23 + 6 + 4 unequal charges on the sphere S² with the Coulomb repulsion 1/r

33 classical particles lie on the unit sphere in ℝ³: 23 of kind A with charge q = 1, 6 of kind B with charge q = 3 and 4 of kind C with charge q = 10. A pair at chord distance r has the energy qq′ times 1/r. Enclose the lowest total energy E₀.

Bounds are rounded outwards (lower ones down, upper ones up). Unless stated otherwise, gaps come from the printed bounds, and shares of the gap are rounded so that they add up.

With t = x·y = 1 − r²/2, two unit charges have f(t) = 1/(2 − 2t)^(1/2). The zonal polynomials of S² are P₁ = t, P₂ = (3t² − 1)/2, P₃ = (5t³ − 3t)/2, P₄ = (35t⁴ − 30t² + 3)/8, … By the addition theorem, Σ_ij z_i z_j P_k(t_ij) ≥ 0 for any weights z.

First take z = q. Then any h = Σ c_k P_k ≤ f with c₁, c₂, … ≥ 0 gives E₀ ≥ [6561c₀ − 477h(1)]/2, as Σq = 81 and Σq² = 477. That is the Delsarte–Yudin problem for M = 729/53 ≈ 13.755 equal particles. If their low multipoles vanished, a particle's partners would have Σ t^j = M⟨t^j⟩ − 1, with the uniform average ⟨t^j⟩, that is −1, 3.5849, −1, 1.7509, −1, 0.965, … The best h of degree m touches f at the nodes t of their Gauss or Radau rule, with weights w, and proves 238.5 Σ w f. The table uses the unrounded t and w.
m | t (w) | f(t) | lower bound
1 | −0.078 (12.75) | 0.6809 | 2071
2 | −1 (3.12), 0.220 (9.64) | 0.5000, 0.8006 | 2211
3 | −0.627 (6.08), 0.422 (6.67) | 0.5543, 0.9304 | 2284.4
4 | −1 (1.26), −0.404 (6.03), 0.495 (5.46) | 0.5000, 0.5967, 0.9948 | 2304.4
5 | −0.864 (2.44), −0.283 (5.28), 0.516 (5.04) | 0.5179, 0.6243, 1.017 | 2308.5

A single h touches f at the same t for all pairs, whatever their charges. Instead give pairs of the kinds a and b their own h_ab = c_ab + Σ G_k[a, b] P_k ≤ f. If the matrices G_k are positive semidefinite, each multipole term T_k = ½ Σ_ij q_i q_j G_k[a_i, a_j] P_k(t_ij) is nonnegative, and E is a constant plus Σ_pairs qq′(f − h_ab) + Σ T_k. A certificate of degree 3, checked in interval arithmetic, is
h_AA = 0.8231 + 0.593 P₁ + 0.355 P₂ + 0.213 P₃
h_AB = 0.8251 + 0.57 P₁ + 0.328 P₂ + 0.174 P₃
h_AC = 0.8172 + 0.504 P₁ + 0.248 P₂ + 0.095 P₃
h_BB = 0.8243 + 0.549 P₁ + 0.305 P₂ + 0.144 P₃
h_BC = 0.8123 + 0.485 P₁ + 0.231 P₂ + 0.078 P₃
h_CC = 0.7927 + 0.429 P₁ + 0.176 P₂ + 0.043 P₃
The G_k pass an exact positivity test, with determinants 2.4×10⁻⁷, 6.7×10⁻⁷, 2.2×10⁻⁷. The constant is qq′c_ab for each pair, less ½q² Σ_k G_k[a, a] for each particle:
E₀ ≥ 253 × 0.8231 + 414 × 0.8251 + 920 × 0.8172 + 135 × 0.8243 + 720 × 0.8123 + 600 × 0.7927 − 11.5 × 1.161 − 27 × 0.998 − 200 × 0.648 = 2303.5187.

Semidefinite programs give the best certificates. The middle columns are the dual optimum's nearest shell with at least 0.05 partners, as t (partners), and are uncertified.
degree | A around A | A around B | A around C | B around B | B around C | C around C | lower bound | seconds
1 | 0.046 (22) | 0.021 (23) | −0.071 (23) | −0.004 (5) | −0.098 (6) | −0.201 (3) | 2075 | 0.1
2 | 0.39 (18.08) | 0.356 (17.55) | 0.227 (16.17) | 0.32 (4.46) | 0.185 (4.14) | 0.026 (2.67) | 2221 | 0.2
3 | 0.631 (13.21) | 0.589 (10.61) | 0.42 (11.27) | 0.544 (2.93) | 0.365 (3.35) | 0.15 (1.93) | 2304.9 | 0.2
6 | 0.834 (6.55) | 0.777 (4.43) | 0.547 (9.05) | 0.712 (1.49) | 0.459 (3.31) | 0.116 (1.15) | 2361.4 | 0.5
10 | 0.895 (2.23) | 0.815 (4.55) | 0.633 (8.94) | 0.715 (1.37) | 0.463 (2.18) | −0.207 (2.26) | 2373.85 | 0.9
16 | 0.89 (1.96) | 0.822 (4.37) | 0.645 (8.88) | 0.733 (1.56) | 0.498 (1.02) | −0.133 (2.13) | 2374.695 | 1.7
24 | 0.89 (1.96) | 0.822 (4.38) | 0.645 (8.86) | 0.733 (1.54) | 0.498 (1.03) | −0.131 (2.1) | 2374.701 | 2.8

The best of 800 numerical descents (point group C1) has its nearest pairs in these ranges (up to four in a row).
pairs | t (partners) | energy of all such pairs
A around A | 0.92 to 0.79 (2.26), 0.7 to −0.99 (19.74) | 221.986
A around B | 0.84 to 0.79 (4), 0.6 to 0.47 (2.67), 0.28 to −0.1 (5), −0.17 to −1 (11.33) | 358.007
A around C | 0.69 to 0.53 (8), 0.35 to 0.23 (2.75), 0.13 (0.25), −0.02 to −0.17 (3.75) | 761.415
B around B | 0.74 to 0.67 (1.33), 0.37 (0.33), 0.1 to 0.07 (0.67), −0.07 (0.33) | 110.604
B around C | 0.54 to 0.42 (2), 0.19 to 0.12 (1.75), −0.17 (0.25), −0.52 to −0.57 (0.5) | 546.499
C around C | −0.12 to −0.13 (1.5), −0.19 (0.5), −0.46 (0.5), −0.75 (0.5) | 377.043
So 2374.701 ≤ E₀ ≤ 2375.554. Relative to the correlation energy (the 666.4 saved over random positions), the gap is 10% with a single h of degree 5, and with matrices 45% at degree 1, 23% at 2, 11% at 3, 2.1% at 6, 0.26% at 10, 0.13% at 16 and 0.13% at 24.

From unrounded values, the last gap comes from f − h on AC pairs (12%), f − h on AA pairs (10%), T₂ (8%), T₈ (8%) and other terms, each no larger (62% in all). In the degree-24 certificate, the top eigenvectors of G₁, G₂, …, times the charges, weight a C 7.69, 5.77, 3.77, 1.9, 0.33, −0.8, −1.41, −1.49 times as much as an A, against the charge ratio 10.